Three-index conditions on a few orbitals: H₃GeSH, (6e, 6o)

The model geometry is Cs, with these bond lengths in Å: Ge–S 2.23; S–H1 1.35; Ge–H2 1.53; Ge–H3, Ge–H4 1.54. Angles: H2–Ge–S 105°, H3–Ge–S 111°, H1–S–Ge 95°. Dihedrals: H3–Ge–S–H1 −61°, H2–Ge–S–H1 180°. H is the Coulomb Hamiltonian of 6 electrons in the 6 natural orbitals of a ¹A′ CASSCF/cc-pVDZ solution, with 23 inner orbitals (16 a′, 7 a″) kept full. This finite model is defined by its integrals in double precision, and its lower bounds say nothing about the continuum.

Orbitals (Cs labels; main atomic weights):
1 (a′): σ(Ge–S); S 3p 50%, Ge 4p 22%
2 (a′): σ(Ge–H2); H2 1s 33%, Ge 4p 29%, S 3p 21%
3 (a′): σ(S–H1); S 3p 43%, H1 1s 30%
4 (a′): σ*(S–H1); H1 1s 42%, S 3p 26%
5 (a′): σ*(Ge–S, Ge–H2); Ge 4s 23%, H2 1s 23%, S 3p 21%
6 (a′): σ*(Ge–S, Ge–H2); Ge 4p 53%, S 3p 18%, non-valence 12%

The determinant Φ with occupations |222000⟩ lies at −2475.2090 hartree. E is H's lowest singlet eigenvalue, in millihartree (mEh) from there, and −E will be called the correlation energy. On which orbitals must T1 and T2′ be imposed to mend the DQG lower bound?

Energy bounds are rounded outwards (lower ones down, upper ones up). The gaps and percentages that follow come from the printed numbers.

⟨H⟩ is linear in the one- and two-electron density matrices (the moments), so its minimum under conditions that every state obeys is a lower bound, here certified in interval arithmetic. The minimizing moments are called the optimum. With annihilators a, occupations n = a†a and their total N, ⟨B†B⟩ ≥ 0 for any linear combination B of monomials aa (D), a†a† (Q) or a†a (G). For aaa (T1) or a†aa (T2), the three-electron terms cancel in ⟨B†B + BB†⟩ ≥ 0. T2′ is ⟨B†B + CC†⟩ ≥ 0, where C is of type a†aa and B adds single annihilators to it. The moments are spin-invariant, and obey the sum rules ⟨X(N − 6)⟩ = ⟨XS_z⟩ = 0 for X = 1 or a†a.

Full CI (175 ¹A′ functions) gives a state Ψ with the leading weights |222000⟩ 0.969, |220200⟩ 0.0047, |211110⟩ 0.0046, |022002⟩ 0.0021, |121011⟩ 0.0021, |202200⟩ 0.0017 and occupations 1.984, 1.979, 1.974, 0.025, 0.022, 0.016. Ψ proves E ≤ −42.2023 and is numerically exact, so a lower bound's gap to that is its own slack. DQG gives E ≥ −44.103 in 0.3 s, a gap of 1.9007 mEh, or 4.5% of the correlation energy.

Restricted to k orbitals, T1 and T2′ are matrices with one row for each operator, or k(2k² − k + 1) spin-adapted rows. The DQG optimum, with (uncertified) occupations 1.981, 1.979, 1.974, 0.026, 0.023, 0.018, violates them by over 10⁻⁵ on 1 of the 15 pairs, 6 of the 20 triples and 15 of the 15 quadruples of orbitals. An eigenvalue is the least value of a condition's mean square over B with coefficients of norm 1. Each line below adds the conditions on one of the most violated sets to DQG, or on all sets of a size at once, as separate matrices.
orbitals | rows | lowest eigenvalue | E ≥ | DQG gap closed
{4,5} | 14 | −0.00020 | −44.103 | 0%
{4,5,6} | 48 | −0.0013 | −43.996 | 5.6%
{2,3,6} | 48 | −0.0011 | −44.098 | 0.3%
{2,4,5} | 48 | −0.00060 | −44.101 | 0.1%
{1,3,4,5} | 116 | −0.0017 | −44.054 | 2.6%
{2,3,5,6} | 116 | −0.0017 | −44.080 | 1.2%
{2,3,4,5} | 116 | −0.0015 | −44.003 | 5.3%
{1,2,3,6} | 116 | −0.0014 | −43.949 | 8.1%
all pairs | 210 | – | −44.103 | 0%
all triples | 960 | – | −43.988 | 6.1%
all quadruples | 1740 | – | −43.706 | 21%

Now grow the best of those quadruples, 1 [σ(Ge–S)], 2 [σ(Ge–H2)], 3 [σ(S–H1)] and 6 [σ*(Ge–S, Ge–H2)], by adding each time the orbital that exposes the lowest eigenvalue. The DQG optimum violates T2′ on the set. Take B₁ = a†₁↓a₆↑a₃↑, B₂ = a†₁↓a₆↑a₂↑, B₃ = a†₃↓a₆↑a₁↑ and B₄ = a†₁↓a₆↑a₁↑ (braces are anticommutators).
rounded mean of | Ψ | DQG
{B₁†, B₁} = (1−n₁↓)n₃↑n₆↑ + n₁↓(1−n₃↑)(1−n₆↑) = n₁↓ − n₁↓n₃↑ − n₁↓n₆↑ + n₃↑n₆↑ | 0.01433 | 0.01250
{B₂†, B₂} = (1−n₁↓)n₂↑n₆↑ + n₁↓(1−n₂↑)(1−n₆↑) | 0.01119 | 0.00910
{B₃†, B₃} = n₁↑(1−n₃↓)n₆↑ + (1−n₁↑)n₃↓(1−n₆↑) | 0.00375 | 0.00359
{B₄†, B₄} = n₁↑(1−n₁↓)n₆↑ + (1−n₁↑)n₁↓(1−n₆↑) | 0.00257 | 0.00193
{B₁†, B₂} = [(1−n₁↓)n₆↑ − n₁↓(1−n₆↑)]a†₃↑a₂↑ = −(n₁↓ − n₆↑)a†₃↑a₂↑ | −0.00200 | −0.00172
{B₁†, B₃} = −[n₆↑ + (1−n₆↑)]a†₃↑a†₃↓a₁↓a₁↑ = −a†₃↑a†₃↓a₁↓a₁↑ | −0.00209 | −0.00268
{B₁†, B₄} = [(1−n₁↓)n₆↑ − n₁↓(1−n₆↑)]a†₃↑a₁↑ = −(n₁↓ − n₆↑)a†₃↑a₁↑ | 0.00304 | 0.00232
{B₂†, B₃} = −[n₆↑ + (1−n₆↑)]a†₂↑a†₃↓a₁↓a₁↑ = −a†₂↑a†₃↓a₁↓a₁↑ | −0.00086 | −0.00086
{B₂†, B₄} = [(1−n₁↓)n₆↑ − n₁↓(1−n₆↑)]a†₂↑a₁↑ = −(n₁↓ − n₆↑)a†₂↑a₁↑ | 0.00261 | 0.00299
{B₃†, B₄} = −[n₁↑n₆↑ − (1−n₁↑)(1−n₆↑)]a†₁↓a₃↓ = (1 − n₁↑ − n₆↑)a†₁↓a₃↓ | 0.00023 | 0.00078
For B = B₁ + B₂ + 2B₃ − 3B₄, the last column gives ⟨B†B + BB†⟩ = 0.01250 + 0.00910 + 4×0.00359 + 9×0.00193 − 2×0.00172 − 4×0.00268 − 6×0.00232 − 4×0.00086 − 6×0.00299 − 12×0.00078 = −0.00549, against 0.01119 in Ψ. With 116 rows on {1,2,3,6} (0.5 s), E ≥ −43.949: 8.1% of the DQG gap is closed.

Adding orbital 4 or 5 would expose an eigenvalue of −0.0019 or −0.0020, so 5 [σ*(Ge–S, Ge–H2)] is next. The previous optimum violates T1 on the enlarged set. Take B₁ = a₆↑a₅↓a₃↑, B₂ = a₅↓a₅↑a₃↑, B₃ = a₅↓a₅↑a₁↑ and B₄ = a₆↑a₅↓a₁↑.
rounded mean of | Ψ | optimum
{B₁†, B₁} = n₃↑n₅↓n₆↑ + (1−n₃↑)(1−n₅↓)(1−n₆↑) = 1 − n₃↑ − n₅↓ − n₆↑ + n₃↑n₅↓ + n₃↑n₆↑ + n₅↓n₆↑ | 0.01020 | 0.00869
{B₂†, B₂} = n₃↑n₅↑n₅↓ + (1−n₃↑)(1−n₅↑)(1−n₅↓) | 0.00971 | 0.00830
{B₃†, B₃} = n₁↑n₅↑n₅↓ + (1−n₁↑)(1−n₅↑)(1−n₅↓) | 0.00758 | 0.00728
{B₄†, B₄} = n₁↑n₅↓n₆↑ + (1−n₁↑)(1−n₅↓)(1−n₆↑) | 0.00331 | 0.00283
{B₁†, B₂} = −[n₃↑n₅↓ − (1−n₃↑)(1−n₅↓)]a†₆↑a₅↑ = (1 − n₃↑ − n₅↓)a†₆↑a₅↑ | −0.00034 | −0.00036
{B₁†, B₃} = −[n₅↓ + (1−n₅↓)]a†₃↑a†₆↑a₅↑a₁↑ = −a†₃↑a†₆↑a₅↑a₁↑ | 0.00288 | 0.00334
{B₁†, B₄} = [n₅↓n₆↑ − (1−n₅↓)(1−n₆↑)]a†₃↑a₁↑ = −(1 − n₅↓ − n₆↑)a†₃↑a₁↑ | 0.00131 | 0.00123
{B₂†, B₃} = [n₅↑n₅↓ − (1−n₅↑)(1−n₅↓)]a†₃↑a₁↑ = −(1 − n₅↑ − n₅↓)a†₃↑a₁↑ | 0.00019 | 0.00082
{B₂†, B₄} = −[n₅↓ + (1−n₅↓)]a†₃↑a†₅↑a₆↑a₁↑ = −a†₃↑a†₅↑a₆↑a₁↑ | 0.00175 | 0.00162
{B₃†, B₄} = −[n₁↑n₅↓ − (1−n₁↑)(1−n₅↓)]a†₅↑a₆↑ = (1 − n₁↑ − n₅↓)a†₅↑a₆↑ | −0.00313 | −0.00340
For B = B₁ + B₂ − 2B₃ − 3B₄, the last column gives ⟨B†B + BB†⟩ = 0.00869 + 0.00830 + 4×0.00728 + 9×0.00283 − 2×0.00036 − 4×0.00334 − 6×0.00123 − 4×0.00082 − 6×0.00162 − 12×0.00340 = −0.00368, against 0.01114 in Ψ. With 230 rows on {1,2,3,5,6} (1.0 s), E ≥ −43.432: 35% of the DQG gap is closed.

Orbital 4 [σ*(S–H1)] comes last. The previous optimum violates T1 on the enlarged set. Take B₁ = a₆↑a₃↑a₁↑ and B₂ = a₄↑a₃↑a₂↑.
rounded mean of | Ψ | optimum
{B₁†, B₁} = n₁↑n₃↑n₆↑ + (1−n₁↑)(1−n₃↑)(1−n₆↑) = 1 − n₁↑ − n₃↑ − n₆↑ + n₁↑n₃↑ + n₁↑n₆↑ + n₃↑n₆↑ | 0.00200 | 0.00242
{B₂†, B₂} = n₂↑n₃↑n₄↑ + (1−n₂↑)(1−n₃↑)(1−n₄↑) | 0.00088 | 0.00041
{B₁†, B₂} = [n₃↑ + (1−n₃↑)]a†₁↑a†₆↑a₄↑a₂↑ = a†₁↑a†₆↑a₄↑a₂↑ | −0.00119 | −0.00108
In the last column the cross term's size exceeds the Cauchy–Schwarz limit √(0.00242×0.00041) = 0.00100. For B = B₁ + 2B₂, ⟨B†B + BB†⟩ = 0.00242 + 4×0.00041 − 4×0.00108 = −0.00026, against 0.00076 in Ψ.
The previous optimum violates T2′ on the enlarged set. Take B₁ = a†₄↓a₆↑a₅↑, B₂ = a†₅↓a₆↑a₄↑ and B₃ = a†₅↓a₆↑a₅↑.
rounded mean of | Ψ | optimum
{B₁†, B₁} = (1−n₄↓)n₅↑n₆↑ + n₄↓(1−n₅↑)(1−n₆↑) = n₄↓ − n₄↓n₅↑ − n₄↓n₆↑ + n₅↑n₆↑ | 0.00815 | 0.00585
{B₂†, B₂} = n₄↑(1−n₅↓)n₆↑ + (1−n₄↑)n₅↓(1−n₆↑) | 0.00522 | 0.00448
{B₃†, B₃} = n₅↑(1−n₅↓)n₆↑ + (1−n₅↑)n₅↓(1−n₆↑) | 0.00361 | 0.00249
{B₁†, B₂} = −[n₆↑ + (1−n₆↑)]a†₅↑a†₅↓a₄↓a₄↑ = −a†₅↑a†₅↓a₄↓a₄↑ | −0.00386 | −0.00329
{B₁†, B₃} = −[n₅↑n₆↑ − (1−n₅↑)(1−n₆↑)]a†₅↓a₄↓ = (1 − n₅↑ − n₆↑)a†₅↓a₄↓ | −0.00231 | −0.00203
{B₂†, B₃} = [(1−n₅↓)n₆↑ − n₅↓(1−n₆↑)]a†₄↑a₅↑ = −(n₅↓ − n₆↑)a†₄↑a₅↑ | −0.00157 | −0.00117
For B = 3B₁ + 3B₂ + 4B₃, the last column gives ⟨B†B + BB†⟩ = 9×0.00585 + 9×0.00448 + 16×0.00249 − 18×0.00329 − 24×0.00203 − 24×0.00117 = −0.00321, against 0.01549 in Ψ. With 402 rows on {1,2,3,4,5,6} (3.2 s), E ≥ −42.2175: 99.2% of the DQG gap is closed, and 0.0152 mEh (0.036% of the correlation energy) is left.

Leaving one orbital out loses part of the full gain, from DQG to T1 and T2′ on all orbitals:
orbital | occupation in Ψ | E ≥ | share of the full gain lost
1 [σ(Ge–S)] | 1.984 | −43.445 | 65%
2 [σ(Ge–H2)] | 1.979 | −43.209 | 53%
3 [σ(S–H1)] | 1.974 | −43.355 | 60%
4 [σ*(S–H1)] | 0.025 | −43.432 | 64%
5 [σ*(Ge–S, Ge–H2)] | 0.022 | −43.328 | 59%
6 [σ*(Ge–S, Ge–H2)] | 0.016 | −43.275 | 56%